Orientation of FMgI in 5 kV/cm and 80 GW/cm²

Treat FMgI as a rigid linear rotor with B = 1.317 GHz. A static field of 5 kV/cm acts on its dipole of 0.61 D, and a nonresonant laser of 80 GW/cm², polarized along that field, acts on its polarizability anisotropy of 2.9 Å³ (B3LYP/def2-TZVPPD). The coupling is 0.5034 GHz per D·kV/cm and 0.3163 GHz per Å³·GW/cm². In units of B, rounded, with constants dropped and nuclear spin ignored,

H = J² − 1.17 cos θ − 55.7 cos²θ,

where θ is the angle between axis and field. The angular momentum J has projection M = 0 on the field. Bound the lowest energy E in this sector, and its ⟨cos θ⟩. All claims are about this model, not about experiment.

Bounds, including derived ones and the tabulated min U and max U, are rounded outwards (lower ones down, upper ones up). Slacks come from the printed numbers.

Put c = cos θ and write the state's θ dependence as f(c). Then H takes f to −(1 − c²)f″ + 2cf′ + (−1.17c − 55.7c²)f. Dropping the derivatives gives E ≥ −56.87, from c = 1. The field-free state f = 1 has ⟨c⟩ = 0 and ⟨c²⟩ = 1/3, so E ≤ −18.56.

For f = exp(∫W dc) the local energy is

U = −1.17c − 55.7c² + 2cW − (1 − c²)(W′ + W²),

and Barta's inequalities put E between its least and greatest values on [−1, 1]. The least is concave in W, so finding a good polynomial W is a convex problem.

W = 0.6 gives U = −0.36 + 0.03c − 55.34c², with minima −55.7 at c = −1 and −55.7 at c = 1.

W = 0.7 + 6.3c gives U = −6.79 − 8.59c − 76c² + 8.82c³ + 39.69c⁴, with minima −43.330 at c = −1 and −43.727 at c = 0.93.

W = 3.671 + 6.517c − 3.231c² gives U ≈ −19.99324 − 35.21381c − 41.42205c² + 77.03667c³ + 8.30993c⁴ − 42.11285c⁵ + 10.43936c⁶, with minima −42.9560 at c = −0.96, −42.9555 at c = 0.86 and −42.9560 at c = 1.

In the table, Ritz's upper bound uses a polynomial f of one degree more than W. Degree 25 gives E ≤ −42.89814387, which is 24.3 below the field-free state's energy. Slack is the distance from min U up to that bound, relative to 24.3. The moments are those of the dual optimum, an uncertified distribution on the lowest points of U.

degree of W | min U | slack | max U | Ritz | ⟨c⟩ | ⟨c²⟩ | time
0 | −56 | 54% | 0 | −31 | 0.000 | 1.000 | 30 ms
1 | −43.73 | 3.4% | −6 | −37.7 | 0.863 | 0.868 | 40 ms
2 | −42.957 | 0.24% | −14 | −40.6 | 0.917 | 0.866 | 70 ms
3 | −42.939 | 0.17% | −16 | −42.02 | 0.819 | 0.866 | 100 ms
5 | −42.8996 | 0.0060% | −22 | −42.834 | 0.927 | 0.866 | 200 ms
7 | −42.898193 | 0.00020% | −29 | −42.8963 | 0.928 | 0.866 | 500 ms
10 | −42.8981471 | 1.3×10⁻⁵% | −34.1 | −42.8981417 | 0.928 | 0.866 | 600 ms

The state of degree 25 has ⟨c⟩ = 0.928 and ⟨c²⟩ = 0.866. Altogether −42.8981471 ≤ E ≤ −42.89814387, or about −56.50 GHz for FMgI. Barta's lower bound is closer than Ritz's upper one at degree 1, 2, 3, 5 and 7. The constant W = 1.17/2 would make U flat, and the bound exact, if the cos²θ coupling were W² ≈ 0.342 in place of 55.7.

E is concave in the coupling x = 1.17 of cos θ, with slope −⟨cos θ⟩. Lower bounds on either side (each from its own W), with the Ritz bound at x (rounded up), therefore enclose the slope. W of degree 0 gives E ≥ −69 at x = −28.83 and E ≥ −71 at 31.17, so (−69 + 42)/30 ≤ ⟨cos θ⟩ ≤ (−42 + 71)/30, or −0.9 ≤ ⟨cos θ⟩ ≤ 1.0 (one side is trivial). W of degree 1 gives E ≥ −44.3 at x = −1.83 and E ≥ −46.4 at 4.17, so (−44.3 + 42.8)/3 ≤ ⟨cos θ⟩ ≤ (−42.8 + 46.4)/3, or −0.5 ≤ ⟨cos θ⟩ ≤ 1.2 (one side is trivial). W of degree 10 gives E ≥ −42.80535 at x = 1.07 and E ≥ −42.990949 at 1.27, so (−42.80535 + 42.898143)/0.1 ≤ ⟨cos θ⟩ ≤ (−42.898143 + 42.990949)/0.1, or 0.92793 ≤ ⟨cos θ⟩ ≤ 0.92806. The mean dipole of FMgI along the field is between 0.566037 and 0.566117 D.

Gaps and ratios use the printed bounds unless stated. Intermediate decimals and uncertified values are each rounded from full precision. The final lower bound is the table's at degree 10.